Ground state of 6 particles with the Coulomb repulsion 1/r on a cone

6 identical classical particles lie on the cone z = 4ρ, ρ ≤ 1 (ρ is the distance from the z axis). Each of the 15 pairs adds v = 1/r, with r the straight-line distance. Enclose the lowest energy E₀ over all configurations.

Bounds, including the cost of any other n, are rounded outwards (lower ones down, upper ones up). Gaps come from the printed bounds.

The tangent in r² at r = 3.29 gives v ≥ 0.45592 − 0.014041r² (rounded outwards). All points lie in a ball of squared radius 289/64, so Σ_pairs r² ≤ 162.5625, and E₀ ≥ 4.55. A regular 6-gon at ρ = 1 has the distances 1, 1.732, 2. Unrounded, they give v = 1.00, 0.577, 0.500, so E₀ ≤ 10.97.

The best of 600 numerical descents (point group Cs), with its particles grouped by place on the meridian, and with distances and energies from the unrounded positions:
particles | ρ | z | azimuths φ (°) | nearest r | Σv within
1 | 0 | 0 | – | 1.299 | 0
1 | 0.315 | 1.261 | 247 | 1.299 | 0
1 | 0.605 | 2.419 | 67 | 1.479 | 0
3 | 1 | 4 | 0 133 247 | 1.672 | 1.74116
Pairs between rows add 0.76957 (1 with 2), 0.40100 (1 with 3), 0.72761 (1 with 4), 0.67591 (2 with 3), 1.02628 (2 with 4), 1.53126 (3 with 4). The total, verified and rounded up, gives E₀ ≤ 6.8728.

Let K(x, x′) = Σ_m K_m(s, s′) cos m(φ − φ′), s being the place on the meridian. If each K_m is a positive semidefinite form in a few functions of s, then Σ_ij K, with i = j included, is a sum of squares. Subtracting it and sharing the one-body terms among the pairs gives E₀ ≥ 15 min [v − 2K(x, x′) + W(x) + W(x′)] with W = −K(x, x)/5. With functions adapted to the trial configuration above, a semidefinite program picks K at sampled positions, and the minimum is then bounded rigorously on small cells that cover all positions. Its dual, the relaxed optimum, is a pair distribution that no configuration need have. The table gives its (uncertified) particle count and mean z in zones cut midway between the rows above. Gaps are relative to 6a|v′(a)| = 3.80, with a = 1.58 the median nearest distance.
functions for m = 0, 1, … | relaxed optimum | lower bound | gap | seconds
3 1 | 1.45 at ≈0, 0.39 at 1.51, 0.81 at 1.97, 3.35 at 3.99 | 6.365 | 13% | 4.5
5 2 | 1.09 at ≈0, 1.05 at 1.52, 0.17 at 2.09, 3.69 at 3.99 | 6.722 | 4.0% | 4.8
7 3 2 1 | 1 at 0.01, 1.02 at 1.39, 0.54 at 2.22, 3.44 at 4 | 6.8326 | 1.1% | 4.6
9 6 4 3 1 | 1 at ≈0, 0.9 at 1.31, 0.7 at 2.21, 3.4 at 4 | 6.8385 | 0.90% | 5.0
12 10 8 6 4 2 1 | 1 at ≈0, 0.89 at 1.3, 0.73 at 2.21, 3.38 at 4 | 6.8420 | 0.81% | 6.4

Of the best kernel's gap of 0.0308 (with shares from unrounded values), 61% is the trial's Σ_ij K, led by m = 0 (43%), m = 6 (12%) and m = 2 (3%). Passing from sampled positions to whole cells loses 2%, and the rest is pairs above the minimum.

The number n of particles with z < 3.25 is 3 in the trial and 2.62 in the best kernel's relaxed optimum. Once n is fixed, pairs with two, one or no particles there can have separate minima. For n = 3 a new kernel gives 3 × 0.4900047 + 9 × 0.4625275 + 3 × 0.4129293 ≥ 6.8715. One more kernel is made for n = 0 to 2 together and one for n = 4 to 6 together (26 s in all), and each n takes the best bound from any kernel, the earlier ones included:
n | E, at least
0 | 7.5541
1 | 7.4867
2 | 6.9170
3 | 6.8715
4 | 7.1911
5 | 7.5027
6 | 7.5903
Every ground state thus has n = 3, and any other n costs at least 0.044 more. In all, 6.8715 ≤ E₀ ≤ 6.8728, a gap of 0.034% against the tangent's 61%.